Weighted clusters for the transverse-field Ising ferromagnet on the square-kagome lattice, J = (−1, −0.5), h = 2

Spins 1/2 with Pauli matrices X, Y, Z sit on the infinite square-kagome lattice (corner-sharing triangles around squares and octagons). Its 2D cell has six sites (A1, A2, B1 to B4), and B2(0,1) is B2 shifted by (0,1) cells. Each cell's twelve bonds form two symmetry classes:
class 1, J₁ = −1: A1–B1, A1–B2(0,1), A1–B3, A1–B4(0,1), A2–B1(−1,0), A2–B2(−1,0), A2–B3, A2–B4 (making a connected net)
class 2, J₂ = −0.5: B1–B2, B1–B3, B2–B4, B3–B4 (making squares)
H = Σ J ZᵢZⱼ − h Σ Xᵢ counts each bond once, with h = 2. Bound the ground-state energy per site, e.

Bounds are rounded outwards (lower ones down, upper ones up). Unless stated otherwise, gaps and percentages come from the printed numbers.

Let z₁, z₂ be the means of ⟨ZZ⟩ over each class and x(A), x(B) those of ⟨X⟩ over each letter's sites. Then e = −(4/3)z₁ − (1/3)z₂ − (2/3)x(A) − (4/3)x(B). A site's X term anticommutes with its half of its bonds, of norm 2 at an A site and 1.5 at a B site. Their squares add, so e ≥ −(1/3)√(2² + 2²) − (2/3)√(2² + 1.5²) ≥ −2.6095.

Any state bounds e from above. These repeat a unit along the given cell vectors, perhaps with commuting or disjoint gates on top, so that interval arithmetic can evaluate them on the infinite lattice.
optimized unit | repeated by | e ≤
six unentangled spins | (1,0) (0,1) | −2.2725
six spins with 12 commuting gates exp(−iθSᶻSᶻ), one a bond, in local axes | (1,0) (0,1) | −2.2926
one 16-site and one 8-site cluster | (2,0) (0,2) | −2.2889
one 12-site cluster joined by two 4-site gates | (1,1) (1,−1) | −2.2959

For Anderson's cluster bound, spread one cell's total couplings, −8 for z₁, −2 for z₂, −4 for x(A) and −8 for x(B), over the matching terms in a cluster, to make an operator W. Averaged over its symmetry copies, ⟨W⟩ = 6e in the ground state, so e ≥ λ/6 for its lowest eigenvalue λ. The weights can be tuned, and other terms added with weights that cancel over equivalent places, since neither changes that average. These are six of 50 clusters tried with tuned weights, each the best trade-off of bound and simplicity in its size range, except V, picked as a weaker contrast:
I, B1 with its four neighbours: B1, B2, B3, A1, A2(1,0)
II, a class-1 bond with its five neighbours: A1, B1, B3, B2, A2(1,0), B2(0,1), B4(0,1)
III, a triangle with its six neighbours: A1, B1, B3, B2, B4, A2, A2(1,0), B2(0,1), B4(0,1)
IV, B1 with its four neighbours and six further sites: B1, B2, B3, A1, A2(1,0), B2(0,1), B3(1,0), B4(1,0), B4(0,1), A2, A1(0,−1)
V, A1 with its four neighbours and six further sites: A1, B1, B3, B2(0,1), B4(0,1), B2, B4, B1(0,1), B3(0,1), A1(0,1), A1(0,−1)
VI, A1 with its four neighbours and eight further sites: A1, B1, B3, B2(0,1), B4(0,1), B2, B4, B1(0,1), B3(0,1), A2, A2(1,0), A2(0,1), A2(1,1)

The table has certified lower bounds on e, with the number of free weights in brackets. The gap is from a row's best bound to the best trial state's energy, relative to that energy's magnitude, 2.2959.
cluster | sites | bonds by class | equal weights | tuned weights | added pair terms | added three-site terms | gap | seconds
I | 5 | 4+2 | −2.4123 | −2.3689 (2) | −2.3689 (4) | −2.3689 (6) | 3.2% | 0.1
II | 7 | 6+3 | −2.3877 | −2.3343 (12) | −2.3295 (35) | −2.3281 (115) | 1.4% | 2
III | 9 | 8+5 | −2.3721 | −2.3198 (9) | −2.3166 (27) | −2.3165 (112) | 0.90% | 21
IV | 11 | 10+4 | −2.3947 | −2.3138 (9) | −2.3075 (46) | not run | 0.51% | 5
V | 11 | 8+8 | −2.3847 | −2.3296 (5) | −2.3186 (14) | −2.3185 (54) | 0.98% | 4
VI | 13 | 12+8 | −2.3589 | −2.3087 (6) | −2.3052 (20) | not run | 0.41% | 8
On VI, tuned weights close 80% of the gap from −2.3589 and added pair terms 5.6%.

Number the sites of IV from 1 to 11. Each row's terms share its weight evenly.
for | terms | equal weight | mean in a ground state of that W | tuned weight
z₁ | 1–4, 1–5 | −1.6 | 0.679 | −3.5
z₁ | 2–5, 3–4 | −1.6 | 0.624 | −1.4
z₁ | 2–11, 3–10 | −1.6 | 0.447 | −0.8
z₁ | 4–6, 5–7 | −1.6 | 0.566 | −1.2
z₁ | 4–9, 5–8 | −1.6 | 0.566 | −1.1
z₂ | 1–2, 1–3 | −1 | 0.584 | −2.1
z₂ | 6–9, 7–8 | −1 | 0.458 | 0.1
x(A) | 4, 5 | −2 | 0.544 | −3.7
x(A) | 10, 11 | −2 | 0.879 | −0.3
x(B) | 1 | −8/7 | 0.583 | −4
x(B) | 2, 3 | −16/7 | 0.693 | −2.8
x(B) | 6, 7 | −16/7 | 0.792 | −0.6
x(B) | 8, 9 | −16/7 | 0.792 | −0.6
Equal weights let z₁ be 0.447 on 2–11 but 0.679 on the equivalent 1–4. Tuning gives these two terms the weights −0.40 and −1.8, and both means become 0.556 in a mixture of the tuned W's lowest states. With these rounded weights, interval Cholesky factorization proves W ≥ −13.8834, so e ≥ −2.3139. The table's −2.3138 comes from a separate certificate, with the weights tuned to seven decimals.

That optimum still tells apart operators that the lattice makes equivalent. Added terms equalize the sets (a), (b) and (c) in turn, each the best of up to four tried, using four of the 37 further free weights.
set | added terms | mean just before its turn | weight
(a) | Z₄Z₅ | 0.536 | −0.16
(a) | Z₄Z₁₀, Z₅Z₁₁ | 0.546 | 0.04
(a) | Z₁₀Z₁₁ | 0.595 | 0.12
(b) | Z₄Z₈, Z₅Z₉ | 0.491 | −0.09
(b) | Z₆Z₁₀, Z₇Z₁₁ | 0.541 | 0.09
(c) | Y₁Y₂, Y₁Y₃ | −0.100 | −0.33
(c) | Y₆Y₉, Y₇Y₈ | −0.071 | 0.33
The 13 earlier weights are now −3.22, −1.48, −0.76, −1.27, −1.27, −2.59, 0.59, −4, 0, −4.04, −3.15, −0.33, −0.48. With this rounding, W ≥ −13.8682, so e ≥ −2.3114, a gain of 0.0025. With unrounded weights, the three steps bring 36.5%, 28.6% and 34.9% of the gain. The table's −2.3075 comes from a separate certificate, with all 46 free weights tuned to seven decimals.

The best lower bound is the table's entry for VI with added pair terms, whose certificate isn't printed. So −2.3052 ≤ e ≤ −2.2959, which is 0.0234 to 0.0327 below the unentangled state's −2.2725. Quantum Monte Carlo on 864 sites at temperature 1/10 gives an uncertified −2.2958 ± 0.0006, which is 0.0001 above the upper bound, but within its error of it.
uncertified mean | optimum of cluster VI | best trial state | difference × coefficient in e
z₁ | 0.5682 | 0.6036 | −0.0472
z₂ | 0.5100 | 0.5474 | −0.0125
x(A) | 0.6438 | 0.6044 | 0.0263
x(B) | 0.7112 | 0.6793 | 0.0425
The last column adds up to 0.0091, which differs from cluster VI's gap of 0.0093 owing to rounding.

Retuning cluster IV, without added terms, at other values of h gives these bounds, beside its uncertified means:
h | e ≥ | z₁ | z₂ | x(A) | x(B)
0.5 | −1.7050 | 0.98 | 0.97 | 0.13 | 0.17
1 | −1.8207 | 0.91 | 0.89 | 0.26 | 0.33
1.5 | −2.0183 | 0.78 | 0.74 | 0.43 | 0.51
2.5 | −2.7098 | 0.34 | 0.29 | 0.84 | 0.87
3 | −3.1587 | 0.24 | 0.19 | 0.91 | 0.93
4 | −4.1090 | 0.15 | 0.11 | 0.96 | 0.97
Used as a trial state at another h, the original ground state has energy e + (−(1/3)x(A) − (2/3)x(B))(h − 2), which can't be below that row's bound. Since e ≤ −2.2959, h = 2.5 gives (1/3)x(A) + (2/3)x(B) ≤ (−2.7098 + 2.2959)/(−0.5) ≤ 0.828 and h = 1.5 gives (1/3)x(A) + (2/3)x(B) ≥ (−2.0183 + 2.2959)/0.5 ≥ 0.555.